Low levels of a power-law potential, bounded by tangent power laws

In the continuum in three dimensions, H = −∇² + V(r) (ħ = 1, mass ½), with V(r) = r^(1/8). A level (n,ℓ) has n radial nodes and angular momentum ℓ. Bound (0,0), (0,1), (1,0), (0,2), (1,1), (1,2), (0,4), (2,1) and (1,3), with errors relative to each level's kinetic energy.

Bounds are rounded outwards (lower ones down, upper ones up). Errors and gaps come from the printed numbers.

Here V′ = 0.125/r^(7/8) is positive, and V″ = −0.109375/r^(15/8). If V is a convex function of h(r), each tangent c + a h lies below V and bounds every level from below, by min–max. Concavity gives upper bounds. Any contact radius t is valid. The tables round the best t, and give the tangent's a and c, the level in the potential a h, and the bound that results. Errors are measured from the middle of the node count's intervals, in the last table.

For h = −1/r, rV″ + 2V′ = 0.140625/r^(7/8) is positive, so V is convex in h. Then a = 0.125t^(9/8) and c = 1.125t^(1/8). The Coulomb levels give E ≥ c − 0.25a²/N², with N = n + ℓ + 1. This is best where t³V′ = 0.125t^(17/8) equals 2N².
level | N | t | a | c | level of a h | lower | error
(0,0) | 1 | 3.7 | 0.5447 | 1.32488 | −0.07417 | 1.2507 | 43%
(0,1) | 2 | 7.1 | 1.1339 | 1.43734 | −0.08036 | 1.3569 | 22%
(1,0) | 2 | 7.1 | 1.1339 | 1.43734 | −0.08036 | 1.3569 | 65%
(0,2) | 3 | 10.4 | 1.7421 | 1.50758 | −0.08430 | 1.4232 | 15%
(1,1) | 3 | 10.4 | 1.7421 | 1.50758 | −0.08430 | 1.4232 | 44%
(1,2) | 4 | 13.6 | 2.3558 | 1.55900 | −0.08672 | 1.4722 | 34%
(0,4) | 5 | 16.8 | 2.988 | 1.60072 | −0.08928 | 1.5114 | 9.1%
(2,1) | 4 | 13.6 | 2.3558 | 1.55900 | −0.08672 | 1.4722 | 55%
(1,3) | 5 | 16.8 | 2.988 | 1.60072 | −0.08928 | 1.5114 | 27%

For h = r², rV″ − V′ = −0.234375/r^(7/8) is negative, so V is concave in h. Then a = 0.0625/t^(15/8) and c = 0.9375t^(1/8). The oscillator gives E ≤ c + M√a, with M = 4n + 2ℓ + 3. This is best where t³V′ = 0.125t^(17/8) equals 0.5M².
level | M | t | a | c | level of a h | upper | error
(0,0) | 3 | 5.4 | 0.0026463 | 1.15750 | 0.15433 | 1.3119 | 38%
(0,1) | 5 | 8.7 | 0.0010821 | 1.22860 | 0.16448 | 1.3931 | 23%
(1,0) | 7 | 12 | 0.00059213 | 1.27900 | 0.17034 | 1.4494 | 46%
(0,2) | 7 | 12 | 0.00059213 | 1.27900 | 0.17034 | 1.4494 | 16%
(1,1) | 9 | 15.2 | 0.00038012 | 1.31735 | 0.17547 | 1.4929 | 37%
(1,2) | 11 | 18.3 | 0.00026840 | 1.34827 | 0.18021 | 1.5285 | 30%
(0,4) | 11 | 18.3 | 0.00026840 | 1.34827 | 0.18021 | 1.5285 | 10%
(2,1) | 13 | 21 | 0.00020736 | 1.37167 | 0.18720 | 1.5589 | 42%
(1,3) | 13 | 21 | 0.00020736 | 1.37167 | 0.18720 | 1.5589 | 26%

For h = ln r, rV″ + V′ = 0.015625/r^(7/8) is positive, so V is convex in h. Then a = 0.125t^(1/8) and c = t^(1/8) (1 − 0.125 ln(t)). By scaling, E ≥ c + a[ε − ½ ln a], where ε is a node-count bound for −∇² + ln r.
level | ε | t | a | c | level of a h | lower | error
(0,0) | 1.0443 | 4.4 | 0.15043 | 0.98058 | 0.29957 | 1.2801 | 3.7%
(0,1) | 1.6411 | 7.8 | 0.161593 | 0.96081 | 0.41246 | 1.3732 | 2.1%
(1,0) | 1.8474 | 9.5 | 0.165625 | 0.95213 | 0.45487 | 1.4070 | 5.0%
(0,2) | 2.0133 | 11.1 | 0.16888 | 0.94455 | 0.49019 | 1.4347 | 1.4%
(1,1) | 2.1509 | 12.6 | 0.171576 | 0.93789 | 0.52026 | 1.4581 | 3.7%
(1,2) | 2.3874 | 15.7 | 0.17636 | 0.92524 | 0.57405 | 1.4992 | 3.0%
(0,4) | 2.4971 | 17.4 | 0.178640 | 0.918840 | 0.599925 | 1.51876 | 0.85%
(2,1) | 2.4909 | 17.3 | 0.17851 | 0.91921 | 0.59845 | 1.5176 | 4.4%
(1,3) | 2.5797 | 18.8 | 0.180376 | 0.91381 | 0.61978 | 1.5335 | 2.5%

For h = √r, rV″ + V′/2 = −0.046875/r^(7/8) is negative, so V is concave in h. Then a = 0.25/t^(3/8) and c = 0.75t^(1/8). By scaling, E ≤ c + ε a^(4/5), where ε is a node-count bound for −∇² + √r.
level | ε | t | a | c | level of a h | upper | error
(0,0) | 1.8334 | 4.7 | 0.139928 | 0.91007 | 0.38017 | 1.2903 | 9.8%
(0,1) | 2.3005 | 8.1 | 0.1140928 | 0.974141 | 0.405162 | 1.3794 | 5.6%
(1,0) | 2.5507 | 10.3 | 0.10426 | 1.00384 | 0.41798 | 1.4219 | 13%
(0,2) | 2.6576 | 11.3 | 0.1007014 | 1.015538 | 0.423563 | 1.4392 | 3.9%
(1,1) | 2.8544 | 13.4 | 0.094466 | 1.03741 | 0.43225 | 1.4697 | 9.8%
(1,2) | 3.1204 | 16.5 | 0.087374 | 1.06475 | 0.44393 | 1.5087 | 7.8%
(0,4) | 3.2124 | 17.7 | 0.085104 | 1.07413 | 0.44750 | 1.5217 | 2.4%
(2,1) | 3.2859 | 18.7 | 0.083368 | 1.08154 | 0.45025 | 1.5318 | 11%
(1,3) | 3.3576 | 19.6 | 0.081911 | 1.08791 | 0.45363 | 1.5416 | 6.5%

A validated node count gives the true levels. They are shown with the gap between the best bounds above and the uncertified kinetic energy and mean radius:
level | E between | envelope gap | ⟨T⟩ | ⟨r⟩
(0,0) | 1.28287 and 1.28288 | 14% | 0.0755 | 5.05
(0,1) | 1.37487 and 1.37488 | 7.7% | 0.0809 | 8.38
(1,0) | 1.41112 and 1.41113 | 18% | 0.0830 | 11.0
(0,2) | 1.43588 and 1.43589 | 5.3% | 0.0845 | 11.6
(1,1) | 1.46128 and 1.46129 | 13% | 0.0860 | 14.2
(1,2) | 1.50182 and 1.50183 | 11% | 0.0883 | 17.3
(0,4) | 1.519517 and 1.519518 | 3.3% | 0.0894 | 18.0
(2,1) | 1.52155 and 1.52156 | 16% | 0.0895 | 19.8
(1,3) | 1.53573 and 1.53574 | 9.0% | 0.0903 | 20.4

Of the eight steps between these levels in order of energy, the envelopes prove (0,0) < (0,1), (0,1) < (1,0), (1,0) < (0,2), (0,2) < (1,1), (1,1) < (1,2), (1,2) < (0,4) and (2,1) < (1,3). Convexity in −1/r itself (Baumgartner–Grosse–Martin) puts (1,0) above (0,1), (1,1) above (0,2), (2,1) above (1,2) and (1,3) above (0,4), in fact by 0.036, 0.025, 0.020 and 0.016. Concavity in r² puts (1,0) below (0,2), (1,2) below (0,4) and (2,1) below (1,3), in fact by 0.025, 0.018 and 0.014.